The order of the low levels of Li₂⁴⁺ beside two charges −1/2 (60° rhombus, R = 0.8 bohr)

Two electrons move in the continuum around fixed point charges: Li(1), X(1), Li(2) and X(2) go round a rhombus of side R, whose angle at Li(1) is 60°, where R = 0.8. In atomic units Ĥ = h₁ + h₂ + 1/r₁₂, with h = −∇²/2 − 3/r_Li(1) + (1/2)/r_X(1) − 3/r_Li(2) + (1/2)/r_X(2). Energies omit the Coulomb energy among the centres, −4·(3/2)/0.8 + (1/4)/0.8 + 9/1.3856 ≈ −0.692. The point group is D2h, with Li(1) at (0.69, 0, 0), X(1) at (0, 0.40, 0), Li(2) at (−0.69, 0, 0) and X(2) at (0, −0.40, 0). Levels are numbered 1¹Ag, 2¹Ag, … in each sector. How much of their order can be proved?

Bounds are rounded outwards (lower ones down, upper ones up). Gaps come from the printed numbers.

The states of h below −0.64 are counted by the eigenvalues above 1 of its Birman–Schwinger kernel. Expanding that in 2024 Sturmians, with a bound on the rest, shows that eigenvalue number 30 is at most 0.986, so there are only 29: 7×ag + 5×b₃u + 5×b₁u + 5×b₂u + 2×b₂g + 2×b₁g + 2×b₃g + au. Gaussian orbitals |i⟩ approximate those, and 2×ag + b₂g + b₁g + b₃u + b₁u + b₂u more allow for correlation. Bounds on their residuals prove h ≥ Σ eᵢ|i⟩⟨i| − 0.64(1 − P), where P projects on all 36. These are the main ones used below, with their radius about the centre of |charge|, their mean inverse distance from each kind of centre (which shows where they sit) and their e:

orbital | √⟨r²⟩ | ⟨1/r_Li(1)⟩ | ⟨1/r_X(1)⟩ | e
1ag | 0.859 | 1.82 | 1.29 | −5.717
1b₃u | 0.937 | 1.92 | 1.13 | −5.093
1b₁u | 1.53 | 0.76 | 0.79 | −2.272
1b₂u | 1.59 | 0.74 | 0.84 | −2.196
2ag | 2.1 | 0.66 | 0.60 | −1.935
3ag | 1.8 | 0.78 | 0.79 | −1.699
2b₃u | 2.4 | 0.61 | 0.51 | −1.657
1b₂g | 2.1 | 0.60 | 0.56 | −1.474
1b₁g | 2.2 | 0.59 | 0.57 | −1.457

Without repulsion a configuration has its bare energy, the sum of its e. A state with an electron outside P is only known to lie above −5.717 − 0.64 = −6.357, a ceiling on every bound from these orbitals. Bazley's projection restores part of the repulsion: by Cauchy–Schwarz, 1/r₁₂ is at least the operator that is (Q r₁₂ Q)⁻¹ on a set Q of configurations and 0 elsewhere, so that replacement lowers every level. Here Q holds all 1296 products, and the true Ĥ in the same space gives upper bounds (22 s). Each gap is relative to the level's distance below the one-electron ion at −5.713.

level | leading configuration (uncertified) | its bare energy | lower | upper | gap
1¹Ag | (1ag)² 87% | −5.717 − 5.717 = −11.434 | −10.422 | −10.378 | 0.94%
1³B₃u | 1ag 1b₃u over 99% | −5.717 − 5.093 = −10.810 | −10.120 | −10.104 | 0.36%
1¹B₃u | 1ag 1b₃u 97% | −5.717 − 5.093 = −10.810 | −9.243 | −9.053 | 5.7%
2¹Ag | (1b₃u)² 85% | −5.093 − 5.093 = −10.186 | −8.920 | −8.761 | 5.2%
1³B₁u | 1ag 1b₁u 97% | −5.717 − 2.272 = −7.989 | −7.348 | −7.327 | 1.3%
1³B₂u | 1ag 1b₂u 97% | −5.717 − 2.196 = −7.913 | −7.288 | −7.266 | 1.4%
1¹B₁u | 1ag 1b₁u 94% | −5.717 − 2.272 = −7.989 | −7.286 | −7.251 | 2.3%
1¹B₂u | 1ag 1b₂u 94% | −5.717 − 2.196 = −7.913 | −7.235 | −7.200 | 2.4%
1³Ag | 1ag 2ag 96% | −5.717 − 1.935 = −7.652 | −7.147 | −7.132 | 1.1%
3¹Ag | 1ag 2ag 91% | −5.717 − 1.935 = −7.652 | −7.107 | −7.072 | 2.6%
2³B₃u | 1ag 2b₃u 93% | −5.717 − 1.657 = −7.374 | −6.918 | −6.902 | 1.3%
2¹B₃u | 1ag 2b₃u 85% | −5.717 − 1.657 = −7.374 | −6.907 | −6.884 | 2.0%
2³Ag | 1ag 3ag 90% | −5.717 − 1.699 = −7.416 | −6.827 | −6.792 | 3.2%
1¹B₂g | 1b₃u 1b₁u 53% | −5.093 − 2.272 = −7.365 | −6.797 | −6.780 | 1.6%
4¹Ag | 1ag 3ag 82% | −5.717 − 1.699 = −7.416 | −6.786 | −6.721 | 6.4%
1³B₂g | 1b₃u 1b₁u 58% | −5.093 − 2.272 = −7.365 | −6.779 | −6.760 | 1.8%
1¹B₁g | 1ag 1b₁g 53% | −5.717 − 1.457 = −7.174 | −6.760 | −6.743 | 1.7%
1³B₁g | 1ag 1b₁g 53% | −5.717 − 1.457 = −7.174 | −6.744 | −6.724 | 2.0%
2³B₂g | 1ag 1b₂g 52% | −5.717 − 1.474 = −7.191 | −6.624 | −6.598 | 2.9%

The same calculation puts every other level at −6.590 or above, so exactly 10·1 + 9·3 = 37 states lie lower, counting each level's spin and spatial degeneracy. The proved order is 1¹Ag < 1³B₃u < 1¹B₃u < 2¹Ag < 1³B₁u < {1³B₂u, 1¹B₁u} < 1¹B₂u < 1³Ag < 3¹Ag < {2³B₃u, 2¹B₃u} < {2³Ag, 1¹B₂g, 4¹Ag, 1³B₂g, 1¹B₁g, 1³B₁g} < 2³B₂g, with chains of overlapping enclosures in braces. Within braces, 2³Ag lies below 4¹Ag, 1³B₂g and 1¹B₁g; 1¹B₂g lies below 1³B₂g and 1¹B₁g; 1³B₂g lies below 1³B₁g. Repulsion puts 2¹B₃u below 4¹Ag, although 1ag 2b₃u starts 0.042 above 1ag 3ag.

Separate Temple–Lehmann bounds with correlated Gaussians narrow 1¹Ag to [−10.3821056, −10.3820744], 1³B₃u to [−10.1050400, −10.1050173], 1¹B₃u to [−9.0727119, −9.0726939] and 2¹Ag to [−8.77685, −8.77672].

Where one configuration makes up at least half of both a triplet and a singlet of the same symmetry, the best of these enclosures test Hund's rule. The means are those of the pure configuration in each spin:

configuration | levels | ⟨r₁₂⟩ | ⟨1/r₁₂⟩ | singlet − triplet | lower level
1ag 1b₃u | 1³B₃u, 1¹B₃u | 1.54, 0.726 | 0.708, 1.88 | [1.0323054, 1.0323461] | triplet
1ag 1b₁u | 1³B₁u, 1¹B₁u | 1.69, 1.57 | 0.693, 0.814 | [0.041, 0.097] | triplet
1ag 1b₂u | 1³B₂u, 1¹B₂u | 1.73, 1.62 | 0.678, 0.784 | [0.031, 0.088] | triplet
1ag 2ag | 1³Ag, 3¹Ag | 2.12, 2.10 | 0.547, 0.634 | [0.025, 0.075] | triplet
1ag 2b₃u | 2³B₃u, 2¹B₃u | 2.35, 2.34 | 0.511, 0.577 | [−0.005, 0.034] | undecided
1ag 3ag | 2³Ag, 4¹Ag | 1.81, 1.77 | 0.679, 0.795 | [0.006, 0.106] | triplet
1b₃u 1b₁u | 1³B₂g, 1¹B₂g | 1.68, 1.66 | 0.702, 0.762 | [−0.037, −0.001] | singlet
1ag 1b₁g | 1³B₁g, 1¹B₁g | 2.16, 2.15 | 0.559, 0.598 | [−0.036, 0.001] | undecided